A particle in a wavy disc with the harmonics 5 and 6

A hard wall follows (1.5ρ cos t, ρ sin t), with ρ = 1 + 0.05 cos 5t + 0.05 cos 6t. Bound the lowest eigenvalue λ of the continuum −∇² inside.

Bounds, including those on the sums u and v, are rounded outwards (lower ones down, upper ones up). Percentages come from the printed bounds.

The area is 1.50375π, so Faber–Krahn gives λ ≥ 3.845. In polar coordinates, these two sums solve −∇²ψ = k²ψ exactly, for k = 2.03 and 2.1:

u = J₀(2.03r) + 0.02 J₁(2.03r) cos θ + 0.61 J₂(2.03r) cos 2θ − 0.26 J₃(2.03r) cos 3θ − 0.88 J₄(2.03r) cos 4θ + 2.8 J₅(2.03r) cos 5θ + 13 J₆(2.03r) cos 6θ
v = J₀(2.1r) − 0.04 J₁(2.1r) cos θ + 0.59 J₂(2.1r) cos 2θ − 0.29 J₃(2.1r) cos 3θ − 0.88 J₄(2.1r) cos 4θ + 2 J₅(2.1r) cos 5θ + 9.7 J₆(2.1r) cos 6θ

Along the part of the wall that symmetry doesn't repeat, with each term rounded to three decimals and left out if that gives zero:

t | r, θ | u on the wall | v on the wall
0° | 1.650, 0.0° | −0.355 + 0.004 + 0.289 − 0.095 − 0.160 + 0.189 + 0.264 = 0.136 | −0.375 − 0.006 + 0.273 − 0.111 − 0.175 + 0.155 + 0.234 = −0.005
15° | 1.491, 10.1° | −0.269 + 0.006 + 0.278 − 0.070 − 0.091 + 0.079 + 0.076 = 0.009 | −0.301 − 0.011 + 0.269 − 0.083 − 0.100 + 0.065 + 0.068 = −0.093
30° | 1.262, 21.1° | −0.079 + 0.009 + 0.206 − 0.027 − 0.007 − 0.016 − 0.037 = 0.049 | −0.120 − 0.017 + 0.203 − 0.032 − 0.008 − 0.013 − 0.033 = −0.020
45° | 1.230, 33.7° | −0.047 + 0.008 + 0.105 + 0.011 + 0.045 − 0.053 − 0.050 = 0.019 | −0.088 − 0.016 + 0.104 + 0.013 + 0.051 − 0.044 − 0.045 = −0.025
60° | 1.232, 49.1° | −0.048 + 0.007 − 0.039 + 0.047 + 0.062 − 0.023 + 0.023 = 0.029 | −0.090 − 0.012 − 0.039 + 0.057 + 0.070 − 0.019 + 0.021 = −0.012
75° | 1.091, 68.1° | 0.102 + 0.004 − 0.175 + 0.039 − 0.002 + 0.030 + 0.018 = 0.016 | 0.060 − 0.008 − 0.176 + 0.047 − 0.002 + 0.025 + 0.017 = −0.037
90° | 0.950, 90.0° | 0.265 − 0.205 − 0.026 − 0.013 = 0.021 | 0.227 − 0.208 − 0.030 − 0.011 = −0.022
105° | 0.991, 111.9° | 0.217 − 0.004 − 0.156 − 0.031 − 0.001 − 0.019 + 0.011 = 0.017 | 0.178 + 0.009 − 0.158 − 0.038 − 0.001 − 0.016 + 0.010 = −0.016
120° | 1.174, 130.9° | 0.011 − 0.007 − 0.037 − 0.043 + 0.053 + 0.018 + 0.018 = 0.013 | −0.031 + 0.013 − 0.037 − 0.051 + 0.059 + 0.015 + 0.016 = −0.016
135° | 1.320, 146.3° | −0.133 − 0.007 + 0.110 − 0.012 + 0.057 + 0.073 − 0.074 = 0.014 | −0.173 + 0.014 + 0.108 − 0.015 + 0.064 + 0.060 − 0.067 = −0.009
150° | 1.383, 158.9° | −0.188 − 0.008 + 0.216 + 0.032 − 0.010 + 0.024 − 0.061 = 0.005 | −0.226 + 0.014 + 0.212 + 0.038 − 0.011 + 0.020 − 0.055 = −0.008
165° | 1.453, 169.9° | −0.242 − 0.007 + 0.278 + 0.067 − 0.084 − 0.071 + 0.066 = 0.007 | −0.277 + 0.013 + 0.269 + 0.080 − 0.093 − 0.059 + 0.059 = −0.008
180° | 1.500, 180.0° | −0.275 − 0.006 + 0.297 + 0.082 − 0.122 − 0.128 + 0.160 = 0.008 | −0.307 + 0.011 + 0.286 + 0.097 − 0.134 − 0.105 + 0.143 = −0.009

A fine grid with a bound on the second derivative proves u ≥ 0.0018 and v ≤ −0.0049 on the whole wall. As v(0) = 1, a nodal domain of v lies inside, so λ ≤ 2.1² = 4.41. If u were negative somewhere inside, that nodal domain would have the level 2.03², and so by Faber–Krahn an area of at least 1.403π. For r ≤ 0.35, |Jₘ(x)| ≤ (x/2)ᵐ/m! gives u ≥ J₀(0.7105) − 0.049 > 0. The remaining area 1.38125π is too small. So u is positive, and by Barta λ ≥ 2.03² = 4.1209. Linear programs for the coefficients, which must leave a margin for the gaps in the grid, give:

highest order | lower | upper | gap/upper | time
0 | 2.12 | 6.55 | 68% | 0.1 s
1 | 2.32 | 6.41 | 64% | 0.2 s
2 | 3.65 | 4.77 | 23% | 0.2 s
4 | 3.70 | 4.65 | 20% | 0.3 s
7 | 4.15 | 4.36 | 4.8% | 0.6 s
11 | 4.19 | 4.32 | 3.0% | 0.9 s
17 | 4.230 | 4.279 | 1.1% | 1.1 s

The best lower bound, 4.230, beats Faber–Krahn by 10%.